Ground state of 9 logarithmic charges on the half-line x > 0 beside 1 fixed charge

9 classical unit charges move on the half-line x > 0, with the pair energy −ln|x − x′|. Each also has the energy U(x) = (1/2)x − 3 ln|x|, from a uniform field and a charge 3 fixed at 0. Find the lowest energy E₀, and how close small clusters come to it from below.

Bounds are rounded outwards (lower ones down, upper ones up). Gaps come from the printed bounds.

With the order fixed, every term is convex, so the energy lies above its tangent plane and a stationary point is that sector's minimum. Following Stieltjes, let y = Π(x − x_i). The force on x_i from the other mobile charges is y″/(2y′), and must equal U′ = 1/2 − 3/x. So xy″ + (−x + 6)y′ vanishes at all 9 zeros of y, and is a multiple of y. The leading power fixes the factor as −9.

The operator acts as x ↦ −x + 6, x² ↦ −2x² + 14x, x³ ↦ −3x³ + 24x², x⁴ ↦ −4x⁴ + 36x³, x⁵ ↦ −5x⁵ + 50x⁴, x⁶ ↦ −6x⁶ + 66x⁵, x⁷ ↦ −7x⁷ + 84x⁶, x⁸ ↦ −8x⁸ + 104x⁷, x⁹ ↦ −9x⁹ + 126x⁸. Matching powers from the top, each coefficient is the one before times −126, −52, −28, −33/2, −10, −6, −24/7, −7/4, −2/3, so y is proportional to the Laguerre polynomial x⁹ − 126x⁸ + 6552x⁷ − 183456x⁶ + 3027024x⁵ − 30270240x⁴ + 181621440x³ − 622702080x² + 1089728640x − 726485760, with zeros at 1.633, 3.269, 5.375, 8.013, 11.26, 15.233, 20.128, 26.32, 34.768.

The energy needs only symmetric functions. The discriminant Π(x_i − x_j)² is 2⁷⁰·3³⁹·5⁹·7¹⁶·11⁵·13⁷, while |y(0)| = 2⁸·3⁴·5·7²·11·13 and Σx = 126. So
E₀ = 63 − 59 ln 2 − 31.5 ln 3 − 7.5 ln 5 − 14 ln 7 − 5.5 ln 11 − 6.5 ln 13,
which lies between −81.676093 and −81.676092.

Cluster bounds, for comparison. Averaging over all subsets of m charges, E is 72/(m(m − 1)) times the mean energy of a subset in the weaker field tU, with t = (m − 1)/8. The same equation gives a subset's minimum, here for some of the m. The last column is the gap per pair, relative to the unit coupling.
m | t | polynomial | best positions | minimum | factor | lower bound | gap
2 | 1/8 | x² − 28x + 84 | 3.417, 24.583 | −2.96395 | 36 | −106.703 | 70%
3 | 1/4 | x³ − 42x² + 420x − 840 | 2.665, 11.203, 28.132 | −8.01091 | 12 | −96.131 | 40%
4 | 3/8 | 9x⁴ − 504x³ + 8568x² − 49504x + 74256 | 2.291, 7.415, 16.069, 30.225 | −15.16752 | 6 | −91.006 | 26%
6 | 5/8 | … | 1.906, 4.683, 8.699, 14.221, 21.773, 32.718 | −35.677084 | 12/5 | −85.626 | 11%
8 | 7/8 | … | 1.703, 3.598, 6.114, 9.34, 13.405, 18.522, 25.104, 34.214 | −64.32654 | 9/7 | −82.706 | 2.9%